Two-electron density-matrix bounds for singlet TiF⁺, (10e, 10o)

The bond length is set to 1.71 Å. H is the Coulomb Hamiltonian of 10 electrons in the 10 natural orbitals of a ¹A₂ CASSCF/cc-pVDZ solution, with 10 inner orbitals (6 a₁, 2 b₁, 2 b₂) kept full. This finite model is defined by its integrals in double precision, and its lower bounds say nothing about the continuum.

Orbitals (C2v labels; outer means beyond the valence shells):
1 (a₁): F 2sσ
2 (a₁): F 2pσ
3 (b₁), 4 (b₂): F 2pπ
5 (a₁), 6 (a₂): Ti 3dδ
7 (b₁), 8 (b₂): outer F pπ
9 (a₁): partly outer F pσ
10 (a₁): outer F sσ

The determinant Φ with occupations |2222200000⟩ lies at −947.6369 hartree. E is H's lowest singlet eigenvalue, in millihartree (mEh) from there, and −E will be called the correlation energy. How closely does each positivity condition bound E, and what does it forbid?

Energy bounds are rounded outwards (lower ones down, upper ones up). The gaps and percentages that follow come from the printed numbers.

⟨H⟩ is linear in the one- and two-electron density matrices (the moments), so its minimum under conditions that every state obeys is a lower bound, here certified in interval arithmetic. The minimizing moments are called the optimum. With annihilators a, occupations n = a†a and their total N, ⟨B†B⟩ ≥ 0 for any linear combination B of monomials aa (D), a†a† (Q) or a†a (G). For aaa (T1) or a†aa (T2), the three-electron terms cancel in ⟨B†B + BB†⟩ ≥ 0. The moments are spin-invariant, and obey the sum rules ⟨X(N − 10)⟩ = ⟨XS_z⟩ = 0 for X = 1 or a†a. So the 10 electrons form 15 singlet and 30 triplet pairs, as do the 10 holes. The 755 distinct moments fill blocks of these sizes.
operators | A₁ | A₂ | B₁ | B₂
D, Q, spin 0 | 22 | 9 | 12 | 12
D, Q, spin 1 | 12 | 9 | 12 | 12
G, spin 0 | 34 | 18 | 24 | 24
G, spin 1 | 34 | 18 | 24 | 24
T1, spin 1/2 | 93 | 73 | 82 | 82
T1, spin 3/2 | 24 | 32 | 32 | 32
T2, spin 1/2 | 284 | 220 | 248 | 248
T2, spin 3/2 | 117 | 105 | 114 | 114

Full CI (4,788 ¹A₂ functions) gives a state Ψ with the leading weights |2222110000⟩ 0.962, |2211111100⟩ 0.0059, |2112111010⟩ 0.0056, |2121110110⟩ 0.0056, |2202112000⟩ 0.0036, |2220110200⟩ 0.0036 and occupations 1.990, 1.978, 1.977, 1.977, 1.000, 1.000, 0.023, 0.023, 0.022, 0.010. By symmetry Φ has no weight in it, so the correlation energy here includes a change of configuration. Another singlet has practically the same energy, so an optimum may resemble a mixture of states more than Ψ. Ψ proves E ≤ −155.636 and is numerically exact, so a lower bound's gap to that is its own slack.

In the ladder, Pauli caps each spin orbital at one electron. An eigenvalue is the least value of a condition's mean square over B with coefficients of norm 1, and the last column has those below −10⁻⁵ of the next two conditions, at each optimum.
conditions | E ≥ | gap | gap over −E | seconds | eigenvalues
D | −9582 | 9426.364 | 6057% | 0.2 | Q −4.0, G −14
D+Pauli | −7639 | 7483.364 | 4808% | 0.2 | Q −1.0, G −6.3
DQ | −2123 | 1967.364 | 1264% | 0.3 | G −2.5, T1 −0.50
DG | −174.58 | 18.944 | 12% | 0.4 | Q −0.084, T1 −0.085
DQG | −165.79 | 10.154 | 6.5% | 0.4 | T1 −0.0066, T2 −0.0076
DQG+T1 | −159.26 | 3.624 | 2.3% | 1.1 | T2 −0.00080
DQG+T2 | −156.009 | 0.373 | 0.24% | 8.0 | –
DQG+T1+T2 | −156.009 | 0.373 | 0.24% | 9.1 | –

D alone lets orbital 1 [F 2sσ] hold 4.43 electrons, and Pauli closes 21% of the D gap.

The D+Pauli optimum violates Q, for example on orbitals 5, 6 [Ti 3dδ]. For B = a†₅↑a†₆↓, B†B = (1−n₅↑)(1−n₆↓) = 1 − n₅↑ − n₆↓ + n₅↑n₆↓ has the mean 0.500 in Ψ, but −1.000 in that optimum. In all, Q closes 74% of the D+Pauli gap. Imposing this inequality alone gives E ≥ −6537, or 20% of the gain from Q. All of Q on these 2 orbitals gives E ≥ −6511, or 20% of that gain.

The DQ optimum violates G, for example on orbitals 9 [partly outer F pσ] and 10 [outer F sσ]. Take B₁ = a†₁₀↓a₉↓ and B₂ = a†₉↑a₁₀↑.
rounded mean of | Ψ | DQ
B₁†B₁ = n₉↓(1−n₁₀↓) = n₉↓ − n₉↓n₁₀↓ | 0.011 | −0.079
B₂†B₂ = (1−n₉↑)n₁₀↑ = n₁₀↑ − n₉↑n₁₀↑ | 0.005 | −0.080
B₁†B₂ = a†₉↓a₁₀↓a†₉↑a₁₀↑ = a†₉↑a†₉↓a₁₀↓a₁₀↑ | 0.001 | −0.194
The last column's −0.080 for B₂ is already impossible, and the cross term makes it worse. For B = B₁ + B₂, ⟨B†B⟩ = −0.079 − 0.080 − 2×0.194 = −0.547, against 0.018 in Ψ. In all, G closes 99.5% of the DQ gap. Imposing this 2×2 block alone gives E ≥ −2102, or 1.1% of the gain from G. All of G on these 2 orbitals gives E ≥ −2088, or 1.8% of that gain.

The DG optimum violates Q, for example on orbitals 3, 4 [F 2pπ] and 5, 6 [Ti 3dδ]. Take B₁ = a†₃↑a†₄↑ and B₂ = a†₅↑a†₆↑.
rounded mean of | Ψ | DG
B₁†B₁ = (1−n₃↑)(1−n₄↑) = 1 − n₃↑ − n₄↑ + n₃↑n₄↑ | 0.001 | 0.001
B₂†B₂ = (1−n₅↑)(1−n₆↑) = 1 − n₅↑ − n₆↑ + n₅↑n₆↑ | 0.000 | −0.002
B₁†B₂ = a₄↑a₃↑a†₅↑a†₆↑ = a†₅↑a†₆↑a₄↑a₃↑ | 0.000 | 0.053
The last column's −0.002 for B₂ is already impossible, and the cross term makes it worse. For B = B₁ − B₂, ⟨B†B⟩ = 0.001 − 0.002 − 2×0.053 = −0.107, against 0.001 in Ψ. In all, Q closes 46% of the DG gap. Imposing this 2×2 block alone gives E ≥ −174.17, or 4.7% of the gain from Q. All of Q on these 4 orbitals gives E ≥ −173.66, or 10% of that gain.

The DQG optimum violates T1, for example on orbitals 5, 6 [Ti 3dδ] and 9 [partly outer F pσ]. For B = a₉↓a₆↑a₅↑ (braces are anticommutators), {B†, B} = n₅↑n₆↑n₉↓ + (1−n₅↑)(1−n₆↑)(1−n₉↓) = 1 − n₅↑ − n₆↑ − n₉↓ + n₅↑n₆↑ + n₅↑n₉↓ + n₆↑n₉↓ has the rounded mean 0.000 in Ψ, but −0.004 in that optimum. In all, T1 closes 64% of the DQG gap. Imposing this inequality alone gives E ≥ −165.22, or 8.7% of the gain from T1. All of T1 on these 3 orbitals gives E ≥ −164.90, or 14% of that gain.

The DQG optimum violates T2, for example on orbitals 4 [F 2pπ] and 5, 6 [Ti 3dδ]. For B = a†₄↓a₆↑a₅↑, {B†, B} = (1−n₄↓)n₅↑n₆↑ + n₄↓(1−n₅↑)(1−n₆↑) = n₄↓ − n₄↓n₅↑ − n₄↓n₆↑ + n₅↑n₆↑ has the rounded mean 0.000 in Ψ, but −0.004 in that optimum. In all, T2 closes 96% of the DQG gap. Imposing this inequality alone gives E ≥ −165.32, or 4.8% of the gain from T2. All of T2 on these 3 orbitals gives E ≥ −165.25, or 5.5% of that gain.

The DQG+T1 optimum violates T2, for example on orbitals 2 [F 2pσ] and 5, 6 [Ti 3dδ]. For B = a†₂↓a₆↑a₅↑, {B†, B} = (1−n₂↓)n₅↑n₆↑ + n₂↓(1−n₅↑)(1−n₆↑) = n₂↓ − n₂↓n₅↑ − n₂↓n₆↑ + n₅↑n₆↑ has the mean 0.00001 in Ψ, but −0.00011 in that optimum. In all, T2 closes 90% of the DQG+T1 gap. Imposing this inequality alone gains next to nothing. All of T2 on these 3 orbitals gains next to nothing.

The optima's moments, here and above, are uncertified. In this selection, n with no arrow counts both spins, and S is an orbital's spin.
rounded mean of | Ψ | DQG+T1+T2 | DQG+T1 | DQG | DQ
n₁ | 1.990 | 1.990 | 1.990 | 1.988 | 1.536
n₂ | 1.978 | 1.978 | 1.976 | 1.975 | 1.533
n₃, n₄ | 1.977 | 1.977 | 1.975 | 1.973 | 1.534
n₅, n₆ | 1.000 | 1.000 | 1.000 | 1.003 | 1.000
n₇, n₈ | 0.023 | 0.023 | 0.024 | 0.025 | 0.466
n₉ | 0.022 | 0.022 | 0.023 | 0.024 | 0.468
n₁₀ | 0.010 | 0.010 | 0.011 | 0.012 | 0.464
a†₇↑a†₇↓a₃↓a₃↑ | −0.061 | −0.062 | −0.063 | −0.062 | −0.052
a†₉↑a†₉↓a₂↓a₂↑ | −0.059 | −0.059 | −0.061 | −0.060 | −0.108
a†₁₀↑a†₁₀↓a₁↓a₁↑ | −0.022 | −0.022 | −0.020 | −0.007 | 0.030
S₅·S₆ | −0.750 | −0.375 | −0.374 | −0.372 | 0.000
S₃·S₇ | −0.010 | −0.009 | −0.010 | −0.009 | −0.228

So −156.009 ≤ E ≤ −155.636.